Sum-rule bounds on the polarizability of trans-HNSO

HNSO is a chain H–N–S–O with dihedral angle τ (0° is cis), with z pointing from N to S and H in the yz plane on the +y side. It has N–H = 1.03 Å, N–S = 1.54 Å, O–S = 1.47 Å, ∠HNS = 107°, ∠OSN = 114° and τ = 180°. Ĥ is the Coulomb Hamiltonian of 8 electrons (24 more are frozen) in 8 orbitals: 2a″² 12a′² 13a′² 3a″² of Hartree–Fock (RHF) in aug-cc-pVDZ, and the 4 virtual combinations spanning their coupled response to an electric field along z. Its rounded integrals define a finite-basis problem, not the continuum one. Energies are in Eh, with totals counted from E(RHF) = −527.357 Eh. The Fock levels are 2a″ −0.613 (47% on S), 12a′ −0.531 (54% on O), 13a′ −0.452 (38% on N), 3a″ −0.441 (52% on N), v₁ 0.033 (52% on S), v₂ 0.243, v₃ 0.387 and v₄ 0.492. Percentages are uncertified weights of orbitals on atoms and, below, of vectors in excitations i → a of the RHF determinant (only the largest are listed).

ψ is the lowest of 900 ¹A′ states (in Cs). An excited state n, at ω above it, has strength s = |⟨n|Z|ψ⟩|², where Z sums the electrons' coordinates. Bound α_zz = 2Σs/ω in atomic units, from the sums m_k = Σsωᵏ, which are expectation values in ψ, and a sharp floor under ω. Bounds are rounded outwards. Widths are taken from the printed bounds; other table entries, intermediate steps and diagnostics use unrounded values.

Z takes ψ into 899 excited ¹A′ states, as 36% 3a″ → v₁, 24% 13a′ → v₂ and 12% 12a′ → v₃. The lowest (88% 3a″ → v₁) has ω ≥ Δ = 0.267. Both ψ and Δ come from an untimed diagonalization, and are then verified. The sums are m₀ = 6.97406, m₁ = 3.38189, m₂ = 1.86543 and m₃ = 1.16490. Putting every ω at Δ gives Unsöld's α_zz ≤ 2m₀/Δ = 13.948/0.267 ≈ 52.3. The mean is a₁ = m₁/m₀ = 0.48492, so by convexity α_zz ≥ 13.948/0.48492 ≈ 28.7. With the variance b₁² = m₂/m₀ − a₁² ≈ 0.03233, the worst case is a 2×2 matrix with elements a₁, b₁ and a* that has one level at Δ. That needs a* = 0.267 + 0.03233/(0.48492 − 0.267) ≈ 0.4154, so α_zz ≤ 13.948/(0.48492 − 0.03233/0.4154) ≈ 34.3. From m₃ the true element is a₂ ≈ 0.6696, and 13.948/(0.48492 − 0.03233/0.6696) ≈ 31.9 is a lower bound again. In general the sums through m_2k fix k Lanczos steps, and α_zz = 2m₀/(a₁ − b₁²/(a₂ − b₂²/…)). As the derivatives of 1/ω alternate in sign, this is too low when cut off after a_k (Gauss), and too high when closed by the a* that puts a pole at Δ (Radau):
k | a_k | b_k | a* | α_zz ≥ | ≤ | width/middle
1 | 0.4849 | 0.1798 | 0.4154 | 28.7 | 34.3 | 18%
2 | 0.6696 | 0.3837 | 0.8462 | 31.9 | 33.3 | 4.3%
3 | 1.183 | 0.4917 | 0.9854 | 32.77 | 33.07 | 0.91%
4 | 1.465 | 0.7023 | 1.295 | 32.948 | 33.030 | 0.25%
5 | 1.848 | 0.9405 | 1.866 | 32.998 | 33.024 | 0.079%
6 | 2.677 | 1.013 | 1.532 | 33.0133 | 33.0206 | 0.022%

The 6 steps take 3 ms. At k = 2, Gauss puts the rounded strengths 5.080 at 0.375 and 1.894 at 0.779, and Radau 2.240 at 0.267, 4.540 at 0.563 and 0.194 at 1.171. The uncertified spectrum's main lines are 1.90 at 0.267 (88% 3a″ → v₁), 1.79 at 0.454 (90% 13a′ → v₂) and 1.03 at 0.659 (73% 3a″ → v₄). Radau's pole at Δ gives 50% of its bound, and the real level 43% of α_zz. The upper side has 17% of the unrounded slack. The oscillator strengths sum to 2m₁ = 6.76, against 8 active electrons.

For comparison, coupled Hartree–Fock with all electrons and all of aug-cc-pVDZ gives α_zz = 40.5 (uncertified). At a frequency ν < 0.267, 2/ω becomes 1/(ω − ν) + 1/(ω + ν). At k = 6, the ν² coefficient of α_zz lies in [270.4, 271.9], and α_zz(ν) in:
ν | k = 1 | k = 2 | k = 6
0.08 | [29.5, 36.6] | [33.2, 35.3] | [34.880, 34.900]
0.16 | [32.2, 47.1] | [38.1, 44.1] | [42.92, 43.09]
0.24 | [38.0, 125.5] | [51.2, 107.5] | [91.2, 98.9]